Rydberg blockade on a 13-site patch of the honeycomb lattice, at detuning Δ = 1

13 atoms sit on a triangular grid of spacing 1 (dots are empty):
 .   .   1   .
   .   2   .   .
 3   .   4   5
   6   7   .   8
 9   .  10  11
   .  12   .   .
 .   .  13   .
A radius of 1.9 blockades 32 pairs. No such pair may be doubly excited. In units of half the Rabi frequency, H = −Σ σˣᵢ − Δk on the allowed configurations, where k counts excited atoms and Δ = 1. Bound the lowest energy E₀.

Bounds, including those on Hψ/ψ, ⟨k⟩ and the cliques' levels, are rounded outwards (lower ones down, upper ones up). Widths come from the printed bounds.

Keeping the blockade only inside the cliques {1,2,4}, {3,6,7,9}, {5,8,11}, {10,12,13} enlarges the space, which can only lower the energy. Each clique is then a superatom whose drive grows as √size, with lowest level −(1 + √(1 + 4×4))/2 > −2.562 and −(1 + √(1 + 4×3))/2 > −2.303, so E₀ ≥ −2.562 − 3×2.303 = −9.471.

Off-diagonal elements are ≤ 0, so E₀ ≥ min Hψ/ψ for any ψ > 0 (Barta). The N(k) configurations with k excitations leave at most F(k) atoms free to be excited. Take ψ = 0.75ᵏ. Then Hψ/ψ (last column) is lowest for an excited set that leaves the most free:
k | N | such a set | its free atoms | F | −k/0.75 − k − 0.75F ≥
0 | 1 | {} | {1…13} | 13 | −9.75
1 | 13 | {1} | {3,5…13} | 10 | −9.84
2 | 46 | {1,13} | {3,5…9,11} | 7 | −9.92
3 | 57 | {1,8,13} | {3,6,7,9} | 4 | −10
4 | 23 | {1,3,5,10} | {} | 0 | −9.34
So this ψ gives E₀ ≥ −10.00. From above, ψ = 0.85ᵏ weights the rows by N×0.7225ᵏ ≈ 1, 9.39, 24.0, 21.5, 6.27. The unrounded weights give ⟨k⟩ ≥ 2.364, so E₀ ≤ −(1 + 2/0.85)⟨k⟩ ≤ −7.92.

Now let ψ be any function of k. Barta gives E₀ ≥ −9.83 if every ratio r(k) = ψ(k+1)/ψ(k) has F(k)r(k) ≤ 9.83 − k − k/r(k−1). Rounding each down:
  r(0) = 9.83/13 → 0.756
  r(1) = (9.83 − 1 − 1/0.756)/10 → 0.75
  r(2) = (9.83 − 2 − 2/0.75)/7 → 0.737
  r(3) = (9.83 − 3 − 3/0.737)/4 → 0.689
and finally 9.83 − 4 − 4/0.689 ≈ 0.024 ≥ 0. This is a tridiagonal eigenproblem with squared off-diagonals (k+1)F(k) = 13, 20, 21, 16. Rayleigh's upper bound replaces F(k) by its mean (k+1)N(k+1)/N(k), giving 13, 2²×46/13 ≈ 14.2, 3²×57/46 ≈ 11.2, 4²×23/57 ≈ 6.46.

Or each excited atom brings its own factor:
atoms | neighbours | factor | true occupation ≈
1, 13 | 1: {2,4} | 0.87 | 0.54
3, 9 | 3: {2,6,7,9} | 0.7 | 0.19
8 | 8: {4,5,10,11} | 0.87 | 0.25
2, 12 | 2: {1,3,4,5,7} | 0.7 | 0.09
5, 11 | 5: {2,4,7,8,11} | 0.7 | 0.17
6 | 6: {3,4,7,9,10} | 0.7 | 0.20
4, 10 | 4: {1,2,5,6,7,8,10} | 0.7 | 0.03
7 | 7: {2…6,9,10,11,12} | 0.51 | 0.03
Of the 140 configurations, none is worse than the first of these three:
  {2,6,8,12} excited, none free: −4 − 3/0.7 − 1/0.87 ≥ −9.436
  {1,3,5,10} excited, none free: −4 − 1/0.87 − 3/0.7 ≥ −9.436
  {1,5,6,12} excited, none free: −4 − 1/0.87 − 3/0.7 ≥ −9.436
So E₀ ≥ −9.436, against −10.00 with one factor.

Barta's and Rayleigh's bounds, each optimized separately, with parameters counted after symmetry and widths relative to the 4.346 that driving provably gains below −4:
  ψ(k), from the two tridiagonal eigenvalues (4 parameters): [−9.8221, −7.9754], 42%
  a factor per excited atom (8 parameters): [−9.4272, −8.3019], 26%
  × a function of k (11 parameters): [−8.9647, −8.3079], 15%
  × a factor per free atom (18 parameters): [−8.5458, −8.3427], 4.7%
  × pair factors at distance 2 in the blockade graph (34 parameters): [−8.4361, −8.3446], 2.1%
  eigenvector (all 140 configurations): [−8.3461, −8.3460]

Eigenvectors also give E₀ ≥ −7.7395 at Δ = 0.75 and −8.9956 at 1.25. By concavity in Δ, the ground state's ⟨k⟩ lies between 4(8.346 − 7.7395) = 2.426 and 4(8.9956 − 8.346) = 2.5984.